Second-order bounds on the dipole moment μ_z of quinolizinium

Quinolizinium, C₉H₈N⁺, has the SMILES c1cc[n+]2ccccc2c1, whose order numbers its heavy atoms. It is held planar, with these (y, z) in Å and their images under y → −y: C1 (−2.43, 0.70), C2 (−2.39, −0.72), C3 (−1.20, −1.37), N4 (0, −0.67), C8 (1.25, 1.40), C9 (0, 0.73). Hydrogens lie on the outer bisectors, with C–H = 1.09 Å. Ĥ is the Coulomb Hamiltonian of 8 of its 10 valence π electrons (60 electrons in all are frozen) in 8 orbitals: π₂² π₃² π₄² π₅² of Hartree–Fock (RHF) in 6-31G, and the lowest 4 of the 5 virtual π combinations closest to the STO-3G space. Its rounded integrals define a finite-basis problem, not the continuum one. Energies are in Eh, with totals counted from E(RHF) = −399.564 Eh. The Fock levels are π₂ −0.633 (18% each on C2 and C6), π₃ −0.611 (21% each on C10 and C8), π₄ −0.540 (22% each on C2 and C6), π₅ −0.477 (19% each on C10 and C8), π₆ −0.040 (24% on C9), π₇ −0.016, π₈ 0.078 (16% each on C3 and C5) and π₉ 0.190 (19% each on C1 and C7). Percentages are uncertified weights of orbitals on atoms and, below, of vectors in excitations i → a of the RHF determinant (only the largest are listed).

ψ is the lowest of 900 ¹A₁ states (in C₂v), and A is the dipole moment μ_z, Σqz over all charges q, about the centre of nuclear charge (in D). Operators are projected on these states. Enclose ⟨A⟩ in ψ with a width quadratic in the error of the trial states φ: Ritz vectors in the Hartree–Fock determinant's Krylov spaces. A sharp floor under the second level may be used. Bounds are rounded outwards. Widths are taken from the printed bounds; other table entries, intermediate steps and diagnostics use unrounded values.

As exceptions, shares of the width and ratios quoted in the text come from the printed numbers. The bound s on the sine of φ's angle to ψ is rounded up.

The one-electron matrix of A has the rounded eigenvalues −6.77, −4.6, −3.48, −3.08, 1.98, 3.53, 4.55, 6.59, and the frozen electrons add 2.01. Filling the unrounded ones from either end with 4 pairs gives A₋ = −33.9 ≤ A ≤ A₊ = 35.4. The second ¹A₁ level (46% π₅ → π₇), rounded down, is β = 0.202. A verified Cholesky factorization of Ĥ − β plus a rank-one term proves that only ψ lies below it (this step needs the whole matrix, and is not timed below). Let E and a be the means in φ, r = (Ĥ − E)φ, σ = ‖r‖ and f = (A − a)φ. By Temple and Eckart, the sine of φ's angle to ψ is at most s = σ/√(σ² + (β − E)²).

For x ⊥ φ, subtracting [Ĥ, |x⟩⟨φ| − |φ⟩⟨x|] from A leaves ⟨A⟩ unchanged since ψ is an eigenstate (the hypervirial theorem). In φ, the mean becomes a′ = a − 2⟨r, x⟩ and the spread ρ = ‖f − Kx‖, where K is Ĥ − E projected off φ. Splitting ψ along and across φ then puts ⟨A⟩ between a′ ∓ 2sρ + s²(A∓ − a′ ∓ 2σ‖x‖), and solving Kx ≈ f removes the term linear in s.

Krylov 6 has E = −0.0771 and σ = 0.006970, so s = 0.006970/√(0.006970² + 0.2791²) ≈ 0.0250. It has a = −0.6757, ‖f‖ = 6.547 and ⟨r, f⟩ = −0.000113. On f, K has mean 0.41558 and root mean square 0.42939, so the best multiple is x = (0.41558/0.42939²) f = 2.25 f, with ρ = 6.547×√(1 − (0.41558/0.42939)²) ≈ 1.65. With x minimizing ρ among m vectors f, Kf, …:
m | ms | ρ | ‖x‖ | a′ | 2sρ | lower | upper
0 | – | 6.55 | 0 | −0.6757 | 0.327 | −1.03 | −0.32
1 | 2 | 1.65 | 14.8 | −0.6752 | 0.0823 | −0.78 | −0.57
2 | 5 | 0.776 | 16.2 | −0.6765 | 0.0387 | −0.74 | −0.61
4 | 8 | 0.246 | 16.8 | −0.6790 | 0.0123 | −0.713 | −0.644
8 | 12 | 0.0175 | 16.9 | −0.6801 | 0.000873 | −0.702 | −0.656
16 | 18 | 0.000188 | 16.9 | −0.6801 | 9.37×10⁻⁶ | −0.701 | −0.657

At m = 8 the bounds are −0.6801 − 0.000873 − 0.000623×(33.22 + 0.24) and −0.6801 + 0.000873 + 0.000623×(36.08 + 0.24). The two terms in ρ are then 3.8% of the width, against 92% at m = 0. The last x is 37% π₅ → π₇, 37% π₄ → π₆ and 12% π₃ → π₈, and its largest contributions to a′ − a are −0.028 (π₄ → π₆), 0.027 (π₅ → π₇) and 0.0054 (π₃ → π₈).

Diagonalization gives −0.679980, from which these errors are counted. Each row uses the first m within 15% of its best width, and the last column divides its width by 0.116, the distance from RHF's −0.796 to the uncertified true −0.680 (A₋ or A₊ marks a bound no better than that):
φ | dimension | σ | s | error of a | of the last a′ | width at m = 0 | m used | lower | upper | relative width
RHF | 1 | 0.243 | 0.770 | −0.12 | 0.018 | 66 | 1 | −31 | 32 | 540
Krylov 2 | 2 | 0.101 | 0.351 | −0.079 | 0.0081 | 19 | 4 | −5.5 | 4.6 | 87
Krylov 4 | 4 | 0.0244 | 0.0872 | −0.017 | 0.00062 | 2.9 | 8 | −0.95 | −0.39 | 4.8
Krylov 6 | 6 | 0.00697 | 0.0250 | 0.0043 | −0.00011 | 0.71 | 8 | −0.702 | −0.656 | 0.40
Krylov 8 | 8 | 0.00265 | 0.00949 | 0.0064 | −1.4×10⁻⁵ | 0.27 | 8 | −0.6833 | −0.6764 | 0.059
Krylov 12 | 12 | 0.000283 | 0.00102 | 0.00071 | −2.6×10⁻⁷ | 0.028 | 16 | −0.680015 | −0.679942 | 0.00063

From Krylov 2 to Krylov 12, s falls 340-fold, the plain width 680-fold and the corrected one 140000-fold. The RHF value, −0.7962287, is first excluded by Krylov 6, and Krylov 12 proves that correlation in this space raises ⟨A⟩ by 0.116213 to 0.116287 D. ⟨A⟩ is negative, as Krylov 4 is the first to prove. Of the uncertified shift, 0.116, changes of occupation (chiefly π₄ −0.059, π₅ −0.080, π₆ +0.054, π₇ +0.079 and π₈ +0.047) supply 0.064. The other 0.052 is off-diagonal, A_pq times the density matrix, with its largest terms from π₅–π₇ (2×3.43×0.0171 ≈ 0.12), π₄–π₆ (2×3.44×(−0.0144) ≈ −0.099) and π₃–π₈ (2×2.71×0.00931 ≈ 0.050).